Onsager's bound for 20 line charges in an anisotropic harmonic trap

20 classical line charges (or point vortices) move in a plane, each of charge q = 1. A pair at distance r has the energy −qq′ ln r, and the trap gives each particle (x² + 9y²)/2. Enclose the lowest energy E₀.

Bounds are rounded outwards (lower ones down, upper ones up). Gaps come from the printed bounds.

Onsager's idea is to smear each charge over a disc of radius a. By Newton's theorem that can only lower the repulsions, and it adds the self-energy q²(1/8 − ½ ln a). The result is a charged fluid, whose energy is convex in its density, so it can't lie below the fluid's equilibrium.

The fluid. A uniform ellipse with charge Q = 20 and semi-axes X, Y has the inner field 2Q(x/X, y/Y)/(X + Y). To cancel the trap it needs X(X + Y) = 40 and Y(X + Y) = 40/9. So (X + Y)² = 400/9, X = 6 and Y = 0.6667. Its energy is Q²[3/8 − ½ ln((X + Y)/2)] = 400[3/8 − ¼ ln(100/9)] = −90.795.

Smearing also raises a particle's trap energy by (5/4)qa². The two costs are least at a² = (1/5)q, when the disc has the fluid's density, and then total q²(3/8 − ½ ln a). So a = 0.4472, and with the unrounded a each particle costs 0.77736. Subtracting 15.547 gives E₀ ≥ −106.342.

The best of 300 numerical descents gives −106.342 ≤ E₀ ≤ −106.030. Smearing adds 1.000 to each of its second moments Σqx², which the table compares with the fluid's.
axis | fluid's edge | farthest particle | fluid's moment | crystal's | smeared crystal's
x | 6.00 | 5.29 | 180.0 | 177.9 | 178.9
y | 0.67 | 0.33 | 2.222 | 1.343 | 2.343

Overlapping discs account for 8.0% of the gap (uncertified, from unrounded values): 19 pairs within 0.89, the closest at 0.72. The rest is the smeared crystal's energy above the fluid's. Relative to Σq² = 20, the gap is 1.6%. Other shapes, each at its best size, do no better:
smearing | lower bound | gap
hollow rings | −107.31 | 6.4%
Gaussian clouds | −106.728 | 3.5%